Grand potential of free fermions on the dual martini lattice with two types of bond at T = 1

The infinite dual martini lattice has sites A and B in each cell (r₁,r₂). With a bare letter meaning cell 0, the bonds of type 1 are the translates of A–A(1,0), A–A(0,1), A–A(1,−1), A–B and A–B(−1,0); those of type 2 are the translates of A–B(0,−1). Spinless fermions hop with the one-particle matrix h, whose elements are −2 on type 1 and −1 on type 2, at zero chemical potential. With Boltzmann's constant 1, bound W = −T ln 2 − Ω, where Ω is the grand potential per site.

Bounds are rounded outwards (lower ones down, upper ones up), and the gaps between them come from the printed numbers.

Over h's eigenvalues ε, Ω = ⟨ε⟩/2 − T⟨ln 2cosh(ε/2T)⟩. So W is the mean of g(x) = ln cosh((1/2)√x) over the spectrum of x = h². As a sum of T ln(1 + x/ν²) over Matsubara frequencies ν, g has derivatives of alternating sign. The absolute entries of h map the site weights (5, 2) to (70, 25), at most 14 times as much, so x ≤ 196.

Summing the squares in a row of hᵏ gives the diagonal of h²ᵏ.
At A, h²: 8×2² + 1² = 33; h⁴: 33² + 2×12² + 4×10² + 8×8² + 4×6² + 10×4² + 2×2² = 2601; h⁶: 4×180² + 2×172² + 160² + 2×100² + 73² + 4×72² + 4×64² + 4×56² + 3×48² + 4×40² + 2×34² + 14×24² + 2×20² + 4×16² + 11×8² + 2×4² = 315609.
At B, h²: 2×2² + 1² = 9; h⁴: 9² + 2×8² + 4×6² + 6×4² + 6×2² = 473; h⁶: 2×100² + 73² + 3×48² + 4×40² + 2×34² + 32² + 4×30² + 2×26² + 2×24² + 2×20² + 4×16² + 4×12² + 9×8² + 6×4² = 51153.

For k = 0, 1, …, the moments mₖ = ⟨xᵏ⟩ begin 1, 21, 1537, 183381, 26075649, 3995492821, 638049658369. The means of (196 − x)xᵏ begin 175, 2579, 117871, 9867027, 1115334383, 145066934547.

A Gauss, Radau or Lobatto rule replaces the spectrum by a few weighted nodes with the same moments up to order K, fixing none, one or both ends of x's range as nodes. The others are the roots of a polynomial that is orthogonal under the weight which vanishes at those ends. The rule integrates a Hermite interpolant of g, whose remainder has one sign, so rules with a node at 0 give lower bounds and the others upper bounds.
K = 1: Lobatto gives (25/28) g(0) + (3/28) g(196), so W ≥ 0.675.
   Gauss gives g(21), so W ≤ 1.609.
K = 2: Radau gives 0.7131 g(0) + (441/1537) g(1537/21), so W ≥ 1.028.
   Radau gives 0.96545 g(2579/175) + 0.03455 g(196) ≈ 1.2045 + 0.2179, so W ≤ 1.423.
K = 3: Lobatto gives 0.6050 g(0) + 0.37545 g(45.704) + 0.01959 g(196) ≈ 0 + 1.0093 + 0.1236, so W ≥ 1.132.
   Gauss, from the roots of 137x² − 18888x + 186079, gives 0.9114 g(10.68) + 0.08859 g(127.2) ≈ 0.892 + 0.438, so W ≤ 1.330.
K = 4: Radau, from the roots of 186079x² − 33216504x + 806210169, gives 0.4895 g(0) + 0.4590 g(28.97) + 0.05151 g(149.5) ≈ 0 + 0.919 + 0.279, so W ≥ 1.198.
   Radau, from the roots of x² − 101.80x + 826.66, gives 0.8703 g(8.898) + 0.1180 g(92.90) + 0.01171 g(196) ≈ 0.738 + 0.487 + 0.074, so W ≤ 1.299.

Gaps are relative to the last row's midpoint, W ≈ 1.25, and some odd K are skipped.
K | W ≥ | W ≤ | gap/W
5 | 1.218 | 1.274 | 4.5%
6 | 1.231 | 1.263 | 2.6%
7 | 1.236 | 1.254 | 1.4%
8 | 1.2410 | 1.2510 | 0.80%
10 | 1.2445 | 1.2480 | 0.28%
12 | 1.2456 | 1.2469 | 0.10%
14 | 1.24597 | 1.24640 | 0.034%
16 | 1.24610 | 1.24626 | 0.013%
18 | 1.246143 | 1.246199 | 0.0045%
20 | 1.246156 | 1.246177 | 0.0017%
These rules and 20 exact moments took 0.2 s. The high-temperature series begins with about 2.625 − 8.005 + 63.67 − 687.1 ≈ −628.8, with growing terms. Over a range of T, K = 8 gives:
T | W ≥ | W ≤
4 | 0.569308 | 0.569309
2 | 0.90927 | 0.90953
1 | 1.2410 | 1.2510
1/2 | 1.465 | 1.520
1/4 | 1.583 | 1.687

Now reverse the hopping's sign on the A–B(−1,0) bonds.
At A, h²: 8×2² + 1² = 33; h⁴: 33² + 2×10² + 6×8² + 4×6² + 12×4² + 4×2² = 2025; h⁶: 2×156² + 2×148² + 2×132² + 68² + 64² + 2×56² + 52² + 2×48² + 41² + 4×40² + 2×32² + 14×24² + 20² + 3×16² + 14² + 12² + 17×8² + 2×4² + 2² = 170457.
At B, h²: 2×2² + 1² = 9; h⁴: 9² + 2×6² + 6×4² + 8×2² = 281; h⁶: 68² + 52² + 41² + 20² + 2×18² + 4×16² + 3×14² + 3×12² + 13×8² + 2×6² + 8×4² + 2² = 13137.
The moments become 1, 21, 1153, 91797, 9021441, 1001435221, …, first differing at m₂. With the same K for both models, it takes K = 6 to prove that this lowers Ω, by W ≥ 1.282 against the old bound, W ≤ 1.263.